Quenched free energy of a disordered Widom–Rowlinson chain

Two species share an infinite chain, one particle to a site, and unlike ones may not be neighbours. A step adds a site, with weight u or v for a particle of the first or second species, or w if it is empty. Steps are independently of type A with v = 2 or B with v = 4, with probabilities 3/4 and 1/4, and u = 1 and w = 2 throughout. Bound γ = lim ⟨ln Z⟩/N = −βf per step.

Bounds are rounded outwards (lower ones down, upper ones up), and the gaps between them come from the printed numbers.

The state is the last site: empty, first or second species. From the old state (row) to the new (column), the transfer matrices are A = [2 1 2; 2 1 0; 2 0 2] and B = [2 1 4; 2 1 0; 2 0 4].

By Jensen, averaging Z itself bounds γ from above: (3/4)A + (1/4)B = [4 2 5; 4 2 0; 4 0 5]/2 has the characteristic polynomial 2λ³ − 11λ² + 5λ + 10 and top eigenvalue 4.7526, so γ ≤ 1.5587. Multiplying each type's matrix by some c > 0 only adds ⟨ln c⟩ to γ, but can improve this annealed bound (Morita). Annealing shifts the types' frequencies to 0.681 and 0.319, and c = (7, 5) counters that. It gives [26 13 31; 26 13 0; 26 0 31]/2, with eigenvalue 30.2350, and subtracting (3/4) ln 7 + (1/4) ln 5 leaves γ ≤ 1.5473. Such weights on runs of 2, 3 and 4 steps give 1.5472051, 1.5472040 and 1.5472039. From below, ln Z is convex in the entries' logarithms, so each entry may be replaced by its geometric mean: [2 1 2.3784; 2 1 0; 2 0 2.3784] has eigenvalue 4.6461, and γ ≥ 1.5360.

End the product of matrices with the column e = (3, 2, 3), which doesn't change γ. A step M after the k steps W multiplies Z by a weighted mean of the ratios of WMe's components to We's, whatever came earlier. So the mean logarithms of the least and greatest ratio bound γ.
k = 0: Ae = (14, 8, 12): 4 to 14/3; Be = (20, 8, 18): 4 to 20/3. So ln 4 ≤ γ ≤ (3/4) ln(14/3) + (1/4) ln(20/3), or 1.386 ≤ γ ≤ 1.630.
k = 1: AAe = (60, 36, 52): 30/7 to 9/2; ABe = (84, 48, 76): 6 to 19/3; BAe = (84, 36, 76): 21/5 to 9/2; BBe = (120, 48, 112): 6 to 56/9. So (9/16) ln(30/7) + (1/4) ln 6 + (3/16) ln(21/5) ≤ γ ≤ (3/4) ln(9/2) + (3/16) ln(19/3) + (1/16) ln(56/9), or 1.535 ≤ γ ≤ 1.589.
k = 2: AAAe = (260, 156, 224): 56/13 to 13/3; AABe = (368, 216, 320): 6 to 80/13; ABAe = (356, 204, 320): 80/19 to 17/4; ABBe = (512, 288, 464): 6 to 116/19; BAAe = (364, 156, 328): 82/19 to 13/3; BABe = (520, 216, 472): 6 to 118/19; BBAe = (508, 204, 472): 59/14 to 17/4; BBBe = (736, 288, 688): 6 to 43/7. So 1.539 ≤ γ ≤ 1.551.
k = 3: AAAAe = (1124, 676, 968): 121/28 to 13/3; AAABe = (1592, 952, 1376): 238/39 to 43/7; AABAe = (1556, 916, 1352): 169/40 to 229/54; AABBe = (2240, 1312, 1952): 164/27 to 61/10; ABAAe = (1540, 884, 1384): 173/40 to 13/3; ABABe = (2200, 1256, 1984): 314/51 to 31/5; ABBAe = (2164, 1220, 1960): 245/58 to 305/72; ABBBe = (3136, 1760, 2848): 55/9 to 178/29; BAAAe = (1572, 676, 1416): 177/41 to 13/3; BAABe = (2232, 952, 2016): 238/39 to 252/41; BABAe = (2196, 916, 1992): 249/59 to 229/54; BABBe = (3168, 1312, 2880): 164/27 to 360/59; BBAAe = (2196, 884, 2040): 255/59 to 13/3; BBABe = (3144, 1256, 2928): 314/51 to 366/59; BBBAe = (3108, 1220, 2904): 363/86 to 305/72; BBBBe = (4512, 1760, 4224): 55/9 to 264/43. So 1.5457 ≤ γ ≤ 1.5496.

Gaps are relative to the plain annealed bound's excess over the last row's midpoint, 0.0115.
k | sequences | γ ≥ | γ ≤ | gap | time
3 | 16 | 1.5457 | 1.5496 | 34% | <0.01 s
4 | 32 | 1.5466 | 1.5478 | 10% | <0.01 s
5 | 64 | 1.54704 | 1.54740 | 3.1% | <0.01 s
6 | 128 | 1.54715 | 1.54726 | 0.96% | <0.01 s
7 | 256 | 1.547188 | 1.547222 | 0.30% | <0.01 s
8 | 512 | 1.5471991 | 1.5472091 | 0.087% | <0.01 s
10 | 2,048 | 1.54720340 | 1.54720434 | 0.0082% | 0.01 s

The periodic chain AABA = [254 55 228; 150 35 132; 220 46 200] grows at 1.5458 per step, below γ. Long pure stretches, with eigenvalues 4.3234 and 6.1355, give 1.5516, above γ.